How a Zeeman field on N3 polarizes the rest of NH₂BHNHBH₂

B₂H₆N₂ is the planar all-trans zigzag NH₂–BH–NH–BH₂, numbered 1 to 4 in that order. Its chain bonds lie in the yz plane at ±30° to +y, with the even atoms towards +z, and all its angles are 120°. It has N1–B2 = 1.41, B2–N3 = 1.45, N3–B4 = 1.41, N–H = 1.01 and B–H = 1.19 Å. Ĥ is the Coulomb Hamiltonian of 4 π electrons (26 more are frozen) in 4 orbitals: π₁² π₂² of Hartree–Fock (RHF) in cc-pVDZ, and the 2 virtual π combinations closest to the STO-3G space. Its rounded integrals define a finite-basis problem, not the continuum one. Energies are in Eh, with totals counted from E(RHF) = −161.883 Eh. The Fock levels are π₁ −0.473 (44% on N3), π₂ −0.398 (57% on N1), π₃ 0.255 (65% on B4) and π₄ 0.366 (53% on B2). Percentages are uncertified weights of orbitals on atoms and, below, of vectors in excitations i → a of the RHF determinant (only the largest are listed).

ψ is the lowest of 20 ¹A′ states (in Cs), with energy E₀. Let O_b be the π spin S_z on atom b, in Löwdin-orthogonalized projections of the valence STO-3G functions. Adding −εO_a to Ĥ, where a is N3, changes ⟨O_b⟩ by εR_b to first order. Bound R_b, first when b is B4. Bounds are rounded outwards. Widths are taken from the printed bounds; other table entries, intermediate steps and diagnostics use unrounded values.

As an exception, the self-response's ratio to the uncoupled one comes from the printed numbers. Its range is rounded outwards.

R_b = 2⟨f|K⁻¹|g⟩, where K = Ĥ − E₀, and f and g are O_aψ and O_bψ, both triplets. An untimed diagonalization, then verified, supplies ψ and the gap in K ⪰ Δ for each symmetry in which f has a part:
symmetry | states | lowest state | Δ | f consists of | ‖f‖ | ‖g‖ | ⟨f, g⟩
³A′ | 15 | 78% π₂ → π₃ | 0.331 | 47% π₁ → π₄ and 39% π₂ → π₄ | 0.3155 | 0.2678 | −0.0671

For any x and y, with residuals r = f − Kx and s = g − Ky, J = ⟨f, y⟩ + ⟨x, s⟩ is off by ⟨r|K⁻¹|s⟩. As ‖2K⁻¹ − 1/Δ‖ ≤ 1/Δ, R_b lies in 2J + (⟨r, s⟩ ± ‖r‖‖s‖)/Δ (Barnsley–Robinson). With x = y = 0 this is (−0.06709 ± 0.3155×0.2678)/0.331 ≈ [−0.46, 0.06]. Taking x = f/ω, with f's mean excitation energy ω = 0.400, and y likewise, gives −0.37807 + (−0.0006892 ± 0.05070×0.02593)/0.331 ≈ [−0.3842, −0.3761]. Later rows make J stationary in larger spaces: the span of O_cψ over all atoms c, or excitations of the determinant. Widths are relative to the uncertified R_b = −0.381.
x and y | dimension | ms | 2J | centre shift | ± | R_b | relative width | R_a
x = y = 0 | 0 | 0.4 | 0 | −0.203 | 0.255 | [−0.46, 0.06] | 136% | [0.00, 0.61]
x ∝ f, y ∝ g | 1 | 0.6 | −0.37807 | −0.00208 | 0.00397 | [−0.3842, −0.3761] | 2.1% | [0.497, 0.514]
span of all O_cψ | 3 | 0.9 | −0.3801 | −0.00095 | 0.00137 | [−0.3825, −0.3796] | 0.76% | [0.5082, 0.5110]
singles | 4 | 0.5 | −0.3695 | −0.0193 | 0.021 | [−0.410, −0.367] | 11% | [0.499, 0.535]
up to doubles | 11 | 0.4 | −0.3737 | −0.0166 | 0.0166 | [−0.407, −0.373] | 8.9% | [0.502, 0.535]

The 3 vectors made from the correlated ψ give an interval 12 times narrower than the 11 excitations of the determinant.

For all atoms, beside the uncertified sum over uncoupled RHF orbitals:
b | bonds from N3 | ⟨f, g⟩ | uncoupled | x ∝ f, y ∝ g | span of all O_cψ | first of all the trial spaces to fix the sign
N3 | 0 | 0.0995 | 0.213 | [0.497, 0.514] | [0.5082, 0.5110] | x ∝ f, y ∝ g
B2 | 1 | −0.0295 | −0.059 | [−0.119, −0.104] | [−0.1145, −0.1102] | x ∝ f, y ∝ g
B4 | 1 | −0.0671 | −0.143 | [−0.3842, −0.3761] | [−0.3825, −0.3796] | x ∝ f, y ∝ g
N1 | 2 | −0.0029 | −0.011 | [−0.023, −0.012] | [−0.0180, −0.0143] | x ∝ f, y ∝ g

Alternation of the sign with the number of bonds provably fails at N1. By the best bounds on R_a, the self-response is 2.38 to 2.40 times the uncoupled one.